Certified bond orders and spin correlations of [3]dendralene in the Hubbard model

The molecule is C₆H₈, with the SMILES C=CC(=C)C=C. Its six carbons, numbered in that order, have one π orbital each, and the five bonds are 1–2–3–4, 5–6 and 3–5. The Hamiltonian is H = −t Σ hᵢⱼ + U Σ nᵢ↑nᵢ↓, where hᵢⱼ = Σσ (c†ᵢσ cⱼσ + h.c.) hops along a bond. Here t = 1 and U = 6, so energies are in units of t.

Consider the lowest state of this finite lattice model with six π electrons and total spin S = Sᶻ = 0, or the equal mixture if there are several. We bound its expectation values of nine local operators X, such as h₁₂, n₄↑n₄↓ and S₁·S₂. A bond's order is ⟨hᵢⱼ⟩/2.

Bounds are rounded outwards (lower ones down, upper ones up). Ratios and percentages come from the printed numbers.

The Hückel levels are ±1.932, ±1 and ±0.518, so six free electrons close a shell below a gap of 1.036. Atom by atom, the frontier orbitals are (0.44, 0.23, −0.33, −0.63, 0.23, 0.44) at −0.518 and (0.44, −0.23, −0.33, 0.63, −0.23, 0.44) at 0.518. A Lanczos vector of spin 0 over 400 determinants shows that the lowest singlet has ⟨H⟩ ≤ −2.2542, against −1.6200 for the best determinant found, a correlation energy of 0.6342. So that singlet's ⟨X⟩ lies between the least and greatest values over all moments that obey its ceiling on ⟨H⟩, make ⟨A†B⟩ a positive semidefinite matrix, and have ⟨A†Z⟩ = 0 for Z = Σnᵢ − 6 and the total Sᶻ and S⁺. They are also invariant under spin rotations, particle–hole conjugation and the symmetry (1↔6, 2↔5). A and B run over 1, cᵢσ, nᵢ, nᵢ↑nᵢ↓, cᵢ↑cᵢ↓ and the spins Sᵢ and the families below, together with adjoints, spin-rotated images and i ↔ j.

level | added | moments | ⟨H⟩ ≥ | room under the ceiling | room/correlation energy | seconds for all X
1 | nᵢ↓cᵢ↑ on the 6 atoms | 56 | −2.6709 | 0.4167 | 66% | 1.5
2 | Sᶻᵢcⱼ↑ + S⁻ᵢcⱼ↓ on the 5 bonds; Sᶻᵢcₖ↑ + S⁻ᵢcₖ↓ on the 5 pairs i, k two bonds apart; three-site density matrices, ρ ⪰ 0 on the 5 connected triples | 202 | −2.2630 | 0.0088 | 1.4% | 5.9
3 | S⁺ᵢcⱼ↓ on the 5 bonds; c†ᵢσ cⱼσ′ and cᵢσ cⱼσ′ on the 5 bonds; nᵢcⱼ↑ on the 5 bonds; the spin-½ parts of c†cc, one factor per atom, on the 5 connected triples | 382 | −2.2595 | 0.0053 | 0.84% | 14
4 | stationarity conditions, ⟨[H, A†B]⟩ = 0, true of any eigenstate, for A and B of the form cᵢ↑ or nᵢ↓cᵢ↑ | 388 | −2.2590 | 0.0048 | 0.76% | 14

Each end of each interval on ⟨X⟩ has its own verified certificate.

X | free electrons | level 1 | level 2 | level 3 | level 4 | symmetry-averaged trial state
h₁₂ | 1.816 | [0.40, 1.51] | [0.952, 1.124] | [0.973, 1.106] | [1.013, 1.062] | 1.042
h₂₃ | 0.816 | [0.25, 1.19] | [0.459, 0.634] | [0.473, 0.607] | [0.491, 0.580] | 0.528
h₃₄ | 1.633 | [0.06, 1.58] | [0.83, 1.09] | [0.869, 1.065] | [0.917, 1.011] | 0.976
h₁₂ − h₂₃ | 1.000 | [−0.58, 1.04] | [0.35, 0.63] | [0.392, 0.607] | [0.435, 0.571] | 0.514
n₃↑n₃↓ | 0.250 | [0.018, 0.180] | [0.060, 0.085] | [0.0633, 0.0819] | [0.0702, 0.0740] | 0.0720
n₄↑n₄↓ | 0.250 | [0.000, 0.125] | [0.029, 0.051] | [0.0320, 0.0480] | [0.0371, 0.0417] | 0.0399
S₁·S₂ | −0.309 | [−0.73, 0.73] | [−0.637, −0.574] | [−0.632, −0.584] | [−0.629, −0.589] | −0.613
S₂·S₃ | −0.062 | [−0.72, 0.72] | [−0.238, −0.133] | [−0.224, −0.142] | [−0.220, −0.147] | −0.176
S₂·S₄ | 0.000 | [−0.73, 0.73] | [0.092, 0.160] | [0.104, 0.155] | [0.108, 0.153] | 0.134

Level 1 proves that the interaction lowers ⟨n₄↑n₄↓⟩ and that the interaction lowers ⟨n₃↑n₃↓⟩. Level 2 proves that bond 1–2 has a higher order than 2–3, that the interaction lowers ⟨S₁·S₂⟩ and that the spins on atoms 2 and 4 are ferromagnetically correlated. Subtracting level 4's intervals of h₁₂ and h₂₃ would give [0.433, 0.571], about the same as bounding the difference itself. Stationarity narrows the intervals by 11% for S₂·S₃ up to 80% for n₃↑n₃↓.

A worse trial state raises the ceiling. At level 3 the interval for h₂₃ then grows like this:

ceiling raised by | room | interval | width/√room
0 | 0.0053 | [0.473, 0.607] | 1.8
0.005 | 0.0103 | [0.447, 0.633] | 1.8
0.02 | 0.0253 | [0.395, 0.687] | 1.8
0.08 | 0.0853 | [0.279, 0.807] | 1.8

From the first row to the third, the width goes as the room to the power 0.50, near the ½ expected if the least energy at fixed ⟨X⟩ is quadratic in ⟨X⟩.